Ising model on the honeycomb lattice, with J₁, J₂, J₃, J₄, J₅ and h

The infinite honeycomb lattice consists of the integer points (x, y) with x − y not divisible by 3, with metric R² = x² + xy + y². Each site has a spin σ = ±1, and H = Σ J σᵢσⱼ − Σ h σᵢ, counting each pair once, with couplings labelled by symmetry class.

class | R² | example | pairs per site
1 | 1 | (1,0) to (0,1) | 3/2
2 | 3 | (2,0) to (0,1) | 3
3 | 4 | (−1,0) to (1,0) | 3/2
4 | 7 | (−2,0) to (0,1) | 3
5 | 9 | (−2,0) to (1,0) | 3

Bound the ground-state energy per site, E₀, for (J₁, J₂, J₃, J₄, J₅, h) = (6, 1, −1, 1, 1, 13), (5, 1, 1, −1, 1, 2), (20, 1, 7, 2, 4, 97) and (−10, 3, 5, 2, 9, 75).

With spatial averages M = ⟨σ⟩ and C = ⟨σᵢσⱼ⟩, the energy per site is E = (3/2)J₁C₁ + 3J₂C₂ + (3/2)J₃C₃ + 3J₄C₄ + 3J₅C₅ − hM. An inequality that holds in every state of a small cluster can be averaged over all the cluster's symmetry images. That makes it a linear constraint on these moments in any configuration, periodic or not. Below, a, b, c, … are the values on a cluster's sites, in order, and brackets give the classes of their pairs. Each step adds a constraint that the last optimum violates, and minimizes E again. The steps were picked from a wider search, with the final certificate known.

For (6, 1, −1, 1, 1, 13), E = −13M + 9C₁ + 3C₂ − (3/2)C₃ + 3C₄ + 3C₅. Term by term, E ≥ −65/2 at the moments (M, C₁, C₂, C₃, C₄, C₅) = (1, −1, −1, 1, −1, −1).
On the pair a (1,0), b (0,1) [in class 1], L₁ = ⟨(1−a)(1−b)⟩ = 1 − 2M + C₁ ≥ 0. It was −2 at the last optimum; now linear programming gives E ≥ −39/2 at (0, −1, −1, 1, −1, −1).
On the triangle a (1,0), b (2,0), c (0,1) [ab, ac in class 1; bc in 2], ⟨(a+b+c)²⟩ = 3 + 4C₁ + 2C₂ ≥ 1, as the sum is odd, so L₂ = 1 + 2C₁ + C₂ ≥ 0. It was −2; now E ≥ −17 at (1/2, 0, −1, 1, −1, −1).
On (−2,0), (1,0) [in class 5], L₃ = ⟨(1−a)(1−b)⟩ = 1 − 2M + C₅ ≥ 0. It was −1; now E ≥ −14 at (1/2, 0, −1, 1, −1, 0).
On (−2,0), (0,1) [in class 4], L₄ = ⟨(1−a)(1−b)⟩ = 1 − 2M + C₄ ≥ 0. It was −1; now E ≥ −27/2 at (0, −1, 1, 1, −1, −1).
On (0,1), (3,1), (0,4) [all pairs in class 5], (a+b+c)² ≥ 1 gives L₅ = 1 + 3C₅ ≥ 0. It was −2; now E ≥ −71/6 at (1/3, −1/3, −1/3, 1, −1/3, −1/3).
On a (1,0), b (0,1), c (3,1), d (0,2) [ab, bd in 1; ad in 2; ac, cd in 4; bc in 5], ⟨(a+b+c+d−1)²⟩ = 5 − 8M + 4C₁ + 2C₂ + 4C₄ + 2C₅ ≥ 1, so L₆ = 2 − 4M + 2C₁ + C₂ + 2C₄ + C₅ ≥ 0. It was −4/3; now E ≥ −59/6 at (1/3, −1/3, −1/3, 1, 1/3, −1/3).
On the centred triangle a (1,−1), b (1,0), c (2,0), d (0,1) [ab, bc, bd in 1; ac, ad, cd in 2], ⟨(a+b+c+d−1)²⟩ = 5 − 8M + 6C₁ + 6C₂ ≥ 1, so L₇ = 2 − 4M + 3C₁ + 3C₂ ≥ 0. It was −4/3; now E ≥ −97/10 at (1/5, −3/5, 1/5, 1, 1/15, −1/3).
On (−1,0), (1,0), (0,1) [bc in 1; ac in 2; ab in 3], (b+c−a)² ≥ 1 gives L₈ = 1 + C₁ − C₂ − C₃ ≥ 0. It was −4/5; now E ≥ −17/2 at (1/3, −1/3, 1/9, 5/9, 1/9, −1/3).
The certificate is E + 17/2 = (3/2)L₁ + (1/2)L₅ + (3/2)L₆ + L₇ + (3/2)L₈, in which no term is negative. From above, a search of periodic cells suggests σ = −1 only at (0,−1), (5,0), (0,1), (2,1), (1,3), (1,5), with periods (3,3), (−3,6) (18-site 3×3 cell). Per cell 18 of 27, 24 of 54, 6 of 27, 24 of 54 and 36 of 54 pairs are antiparallel, which matches the optimum, so E₀ = −17/2.
Relative to the ordering energy (a uniformly random configuration’s energy minus this one’s), 17/2, the gap went 282%, 129%, 100%, 65%, 59%, 39%, 16%, 14%, 0, and dropping one constraint reopens it to 12% (L₁), 4.7% (L₅), 24% (L₆), 16% (L₇) or 14% (L₈). For general couplings the multipliers are (3J₁ − 6J₂ + 6J₃ − 3J₄)/2 on L₁, (2J₂ + h − 3J₁ − 4J₃ − J₄)/2 on L₃, (3J₁ − 2J₂ + 4J₃ − 2J₄ + 6J₅ − h)/6 on L₅, 3J₄/2 on L₆, (2J₂ − J₃ − J₄)/2 on L₇ and −3J₃/2 on L₈. Varying J₃ alone, the proof holds for −3/2 ≤ J₃ ≤ −1.

For (5, 1, 1, −1, 1, 2), E = −2M + (15/2)C₁ + 3C₂ + (3/2)C₃ − 3C₄ + 3C₅. With L₁ to L₈, E ≥ −10 at (0, −1, 1, −1, 1, −1/3).
On (0,−1), (1,0), (2,0) [bc in 1; ab in 2; ac in 4], (b+c−a)² ≥ 1 gives L₉ = 1 + C₁ − C₂ − C₄ ≥ 0. It was −2; now E ≥ −9 at (0, −1/3, −1/3, −1, 1, −1/3).
On (1,0), (3,1), (0,2) [ac in 2; ab, bc in 4], (a−b+c)² ≥ 1 gives L₁₀ = 1 + C₂ − 2C₄ ≥ 0. It was −4/3; now E ≥ −8 at (1/8, −1/2, 0, −1, 1/2, −1/3).
On (−1,0), (1,0) [in class 3], L₁₁ = ⟨(1−a)(1−b)⟩ = 1 − 2M + C₃ ≥ 0. It was −1/4; now E ≥ −31/4 at (0, −1/2, 0, −1, 1/2, −1/3).
On (−1,0), (1,0), (2,0) [bc in 1; ab in 3; ac in 5], (a+b+c)² ≥ 1 gives L₁₂ = 1 + C₁ + C₃ + C₅ ≥ 0. It was −5/6; now E ≥ −27/4 at (1/8, −1/2, 0, −1/6, 1/2, −1/3).
On a (1,−1), b (−1,0), c (1,0), d (2,0), e (0,2) [ac, cd in 1; ab, ad, ce in 2; bc, de in 3; ae, be in 4; bd in 5], ⟨(a+b+c+d−e)²⟩ = 5 + 4C₁ + 2C₂ − 4C₄ + 2C₅ ≥ 1, so L₁₃ = 2 + 2C₁ + C₂ − 2C₄ + C₅ ≥ 0. It was −1/3; now E ≥ −19/3 at (1/6, −5/9, 1/9, −1/9, 1/3, −1/3).
On the regular hexagon a (1,0), b (2,0), c (0,1), d (2,1), e (0,2), f (1,2) [ab, ac, bd, ce, df, ef in 1; ad, ae, bc, bf, cf, de in 2; af, be, cd in 3], ⟨(a+b+c+d+e+f−1)²⟩ = 7 − 12M + 12C₁ + 12C₂ + 6C₃ ≥ 1, so L₁₄ = 1 − 2M + 2C₁ + 2C₂ + C₃ ≥ 0. It was −1/3; now E ≥ −6 at (0, −5/9, 1/9, −1/9, 1/3, −1/3).
The certificate is E + 6 = L₂ + (1/2)L₅ + L₉ + (1/2)L₁₂ + L₁₃ + L₁₄. Take σ = −1 only at (0,−1), (2,0), (−1,1), (0,1), (1,2), (1,3), with periods (3,−3), (3,3) (12-site cell). Per cell 14 of 18, 16 of 36, 10 of 18, 12 of 36 and 24 of 36 pairs are antiparallel, which matches the optimum, so E₀ = −6.
Relative to the ordering energy, 6, the gap went 67%, 50%, 33%, 29%, 13%, 5.6%, 0, and dropping one constraint reopens it to 11% (L₂), 6.7% (L₅), 5.6% (L₉), 7.4% (L₁₂), 5.6% (L₁₃) or 5.6% (L₁₄). The simpler choice of σ = −1 only where x − y ≡ 1, 5 mod 9 (6-site cell) has moments (1/3, −1/3, 1/9, 1/9, 5/9, −1/3), so the certificate's nonzero terms are L₂ = 4/9 and L₁₂ = 4/9, and it lies 4/9 + (1/2)·(4/9) = 2/3 above the lower bound.

For (20, 1, 7, 2, 4, 97), E = −97M + 30C₁ + 3C₂ + (21/2)C₃ + 6C₄ + 12C₅. With L₁ to L₁₄, E ≥ −293/6 at (1/3, −1/3, 1/3, −1/3, 0, −1/3).
On a (−1,0), b (1,0), c (2,0), d (0,2), e (−1,3) [bc, de in 1; bd in 2; ab, cd in 3; ad, be in 4; ac, ae, ce in 5], ⟨(a+b+c+d+e−2)²⟩ = 9 − 20M + 4C₁ + 2C₂ + 4C₃ + 4C₄ + 6C₅ ≥ 1, so L₁₅ = 4 − 10M + 2C₁ + C₂ + 2C₃ + 2C₄ + 3C₅ ≥ 0. It was −4/3; now E ≥ −1013/22 at (7/11, 3/11, −1/11, 3/11, 3/11, 3/11).
On (2,0), (0,1) [in class 2], L₁₆ = ⟨(1−a)(1−b)⟩ = 1 − 2M + C₂ ≥ 0. It was −4/11; now E ≥ −459/10 at (3/5, 1/5, 1/5, 1/5, 1/5, 1/5).
On a (−1,0), b (1,0), c (2,0), d (−1,1), e (0,2), f (−1,3) [ad, bc, ef in 1; bd, be, de in 2; ab, ce, df in 3; ae, bf, cd in 4; ac, af, cf in 5], ⟨(a+b+c+d+e+f−3)²⟩ = 15 − 36M + 6C₁ + 6C₂ + 6C₃ + 6C₄ + 6C₅ ≥ 1, so L₁₇ = 7 − 18M + 3C₁ + 3C₂ + 3C₃ + 3C₄ + 3C₅ ≥ 0. It was −4/5; now E ≥ −823/18 at (5/9, 1/9, 5/9, 1/9, 1/9, 1/9).
On the centred triangle a (−1,0), b (2,0), c (0,1), d (−1,3) [ac, bc, cd in 2; ab, ad, bd in 5], ⟨(a+b−c+d−1)²⟩ = 5 − 4M − 6C₂ + 6C₅ ≥ 1, so L₁₈ = 2 − 2M − 3C₂ + 3C₅ ≥ 0. It was −4/9; now E ≥ −91/2 at (1/2, 0, 1/3, 0, 1/3, 0).
The certificate is E + 91/2 = 24L₁ + 3L₃ + (9/2)L₁₁ + (3/2)L₁₅ + L₁₇ + (1/2)L₁₈. Take σ = −1 only where x − y ≡ 1, 8 mod 12 (8-site cell). Per cell 6 of 12, 8 of 24, 6 of 12, 8 of 24 and 12 of 24 pairs are antiparallel, which matches the optimum, so E₀ = −91/2.
Relative to the ordering energy, 91/2, the gap went 7.3%, 1.2%, 0.88%, 0.49%, 0, and dropping one constraint reopens it to 22% (L₁), 0.88% (L₃), 8.8% (L₁₁), 0.88% (L₁₅), 0.88% (L₁₇) or 0.49% (L₁₈). As C₄ = 1/3 − L₁ − 2L₃ − L₁₁ − (1/2)L₁₅ + (2/3)L₁₇ + (1/2)L₁₈, any configuration within ε of E₀ has 1/3 − (2/3)ε ≤ C₄ ≤ 1/3 + ε.

For (−10, 3, 5, 2, 9, 75), E = −75M − 15C₁ + 9C₂ + (15/2)C₃ + 6C₄ + 27C₅. With L₁ to L₁₈, E ≥ −113/2 at (1/3, 1, −1/3, −1/3, −1/3, −1/3).
On the sites of L₂, (b+c−a)² ≥ 1 gives L₁₉ = 1 − 2C₁ + C₂ ≥ 0. It was −4/3; now E ≥ −453/10 at (2/5, 3/5, 1/5, −1/5, −1/5, −1/5).
On a (0,−1), b (1,−1), c (3,−1), d (1,0), e (2,0), f (0,1), g (0,2) [ab, bd, ce, de, df, fg in 1; ad, be, bf, cd, dg, ef in 2; af, bc, eg in 3; ae, bg, cf in 4; ac, ag, cg in 5], ⟨(a+b+c−d+e+f+g−2)²⟩ = 11 − 20M + 6C₃ + 6C₄ + 6C₅ ≥ 1, so L₂₀ = 5 − 10M + 3C₃ + 3C₄ + 3C₅ ≥ 0. It was −4/5; now E ≥ −269/6 at (1/2, 5/9, 1/9, 0, 0, 0).
On the sites of L₇, ⟨(a−b+c+d−1)²⟩ = 5 − 4M − 6C₁ + 6C₂ ≥ 1, so L₂₁ = 2 − 2M − 3C₁ + 3C₂ ≥ 0. It was −1/3; now E ≥ −89/2 at (1/2, 2/3, 1/3, 0, 0, 0).
On a (1,−1), b (1,0), c (2,0), d (−1,1), e (0,1), f (0,2), add these lines, whose means follow the arrows:
  b + e − 2(a + c + d + f) → −6M
  −(ab + bc + be + de + ef) → −5C₁
  ac + df → 2C₂
  ad + cf → 2C₃
  af + cd → 2C₄
Over 2⁶ states the least sum is −5, so L₂₂ = 5 − 6M − 5C₁ + 2C₂ + 2C₃ + 2C₄ ≥ 0. It was −2/3; now E ≥ −259/6 at (7/15, 7/15, 1/9, −1/15, 1/45, −1/15).
The certificate is E + 259/6 = 25L₃ + (3/2)L₁₁ + (2/3)L₂₀ + (5/3)L₂₁ + 2L₂₂. Take σ = −1 only where x − y ≡ 1, 2 mod 9 (6-site cell). Per cell 2 of 9, 8 of 18, 6 of 9, 8 of 18 and 12 of 18 pairs are antiparallel, and the moments are (1/3, 5/9, 1/9, −1/3, 1/9, −1/3), so E₀ = −259/6.
Relative to the ordering energy, 259/6, the gap went 31%, 4.9%, 3.9%, 3.1%, 0, and dropping one constraint reopens it to 11% (L₃), 1.9% (L₁₁), 0.51% (L₂₀), 1.5% (L₂₁) or 3.1% (L₂₂). The simpler choice of σ = +1 everywhere has moments (1, 1, 1, 1, 1, 1), so the certificate's nonzero term is L₂₀ = 4, and it lies (2/3)·4 = 8/3 above the lower bound.

The searches whose results were kept took 0.9 s.